Bounds on two electrons on five charges 3/4 (regular pentagon, R = 2.5 bohr) carried over from other molecules

Two electrons move in the continuum around fixed point charges: X(1), X(2), X(3), X(4) and X(5) go round a regular pentagon of side R, where R = 2.5. In atomic units Ĥ = h₁ + h₂ + 1/r₁₂, with h = −∇²/2 − (3/4)/r_X(1) − (3/4)/r_X(2) − (3/4)/r_X(3) − (3/4)/r_X(4) − (3/4)/r_X(5). Energies omit the Coulomb energy among the centres, 5·(9/16)/2.5 + 5·(9/16)/4.045 ≈ 1.820. The point group is D5h, with X(1) at (2.13, 0, 0) and the others placed by symmetry. How well do certified results for other charges and sizes bound the energy E of its lowest singlet and triplet, with no new integral?

Bounds are rounded outwards (lower ones down, upper ones up), with L/κ and its weighted sum rounded down and the cost of missing charge up. Percentages come from the printed numbers.

Let another molecule have the certified lower bound L, and fit on some of these centres when enlarged κ times. Scaling gives κT − ΣZ/r + 1/r₁₂ ≥ L/κ with its charges Z, where T is the kinetic energy. Averaging over equivalent placings shares those charges out. From a library of solved molecules of comparable charge and size, a linear program picks some, with weights w that use no more repulsion than Ĥ has (Σw ≤ 1), and leave a share t = 1 − Σwκ ≥ 0 of T. If charges totalling z are missing once w is rounded down, they and tT are bounded like a hydrogenic atom, which costs z²/t for singlets and 5z²/(8t) for triplets. Then E is at least Σ wL/κ less that cost. Each row names a molecule, its charges and the centres that it is put on, and κ is the first two centres' distance here over that in the molecule (rounded up if irrational). The linear program is run with molecules of up to two, four and then five centres, and a run is left out if it closes under a tenth of the remaining gap to the direct upper bound below.

singlets of diatomics | L | κ | Z at X(1) | L/κ | w
Li₂⁴⁺ (3, 3) on X(1), X(3) | −11.539 | 4.045085/2 ≈ 2.02255 | 1.2 | −5.706 | 0.233
Li₂⁴⁺ (3, 3) on X(1), X(3) | −10.670 | 4.045085/3 ≈ 1.34837 | 1.2 | −7.914 | 0.391
weighted sum |  | 0.99846682 | 0.7488 | −4.4239 | 0.624

With z = 5·0.0012 and t = 0.00153318, E ≥ −4.4239 − 0.0235 = −4.4474.

singlets of up to five centres | L | κ | Z at X(1) | L/κ | w
H₅³⁺ (1, 1, 1, 1, 1) on X(1), X(2), X(3), X(4), X(5) | −6.172 | 2.5/1.25 = 2 | 1 | −3.086 | 1/12
H₅³⁺ (1, 1, 1, 1, 1) on X(1), X(2), X(3), X(4), X(5) | −4.369 | 2.5/2 = 1.25 | 1 | −3.496 | 2/3
weighted sum |  | 1 | 0.75 | −2.5879 | 0.75

No charge is missing, so E ≥ −2.5879. From above, the library's best singlet trial function for this shape, that of H₅³⁺ (1, 1, 1, 1, 1) on X(1), X(2), X(3), X(4), X(5), with κ = 1.25, has T ≤ 1.081, 1/r₁₂ ≤ 0.455 and Σ1/r ≥ 1.180 at X(1)/X(2)/X(3)/X(4)/X(5), so E ≤ 1.081/1.25² + (0.455 − 3.75·1.180)/1.25 ≤ −2.484.

triplets of diatomics | L | κ | Z at X(1) | L/κ | w
LiHe³⁺ (3, 2) on X(1), X(3) | −7.841 | 4.045085/3 ≈ 1.34837 | 1 | −5.816 | 0.699
Li₂⁴⁺ (3, 3) on X(1), X(3) | −10.670 | 4.045085/3 ≈ 1.34837 | 1.2 | −7.914 | 0.041
weighted sum |  | 0.9977938 | 0.7482 | −4.3899 | 0.74

With z = 5·0.0018 and t = 0.0022062, E ≥ −4.3899 − 0.0230 = −4.4129.

triplets of up to five centres | L | κ | Z at X(1) | L/κ | w
H₅³⁺ (1, 1, 1, 1, 1) on X(1), X(2), X(3), X(4), X(5) | −5.483 | 2.5/1.25 = 2 | 1 | −2.742 | 1/12
H₅³⁺ (1, 1, 1, 1, 1) on X(1), X(2), X(3), X(4), X(5) | −4.099 | 2.5/2 = 1.25 | 1 | −3.280 | 2/3
weighted sum |  | 1 | 0.75 | −2.4152 | 0.75

No charge is missing, so E ≥ −2.4152. From above, the library's best triplet trial function for this shape, that of H₅³⁺ (1, 1, 1, 1, 1) on X(1), X(2), X(3), X(4), X(5), with κ = 1.25, has T ≤ 1.417, 1/r₁₂ ≤ 0.360 and Σ1/r ≥ 1.174 at X(1)/X(2)/X(3)/X(4)/X(5), so E ≤ 1.417/1.25² + (0.360 − 3.75·1.174)/1.25 ≤ −2.327.

Solving this system directly shows the losses. In brackets is each bound's distance from the direct upper bound, relative to the ionization energy (the ion's ground energy, from a separate trial function, less this level's upper bound: −1.442 + 2.490 = 1.048 for ¹A₁′, −1.442 + 2.334 = 0.892 for ³E₁′):

spin | direct enclosure | direct, without electron repulsion | carried lower bounds | carried upper bound
singlet | [−2.49090130, −2.49089872] | −2.8850 (38%) | −4.4474 (187%), −2.5879 (9.3%) | −2.484 (0.66%)
triplet | [−2.33412966, −2.33412087] | −2.6261 (33%) | −4.4129 (233%), −2.4152 (9.1%) | −2.327 (0.80%)

The carried bounds alone put the triplet at least 0.0688 above the singlet.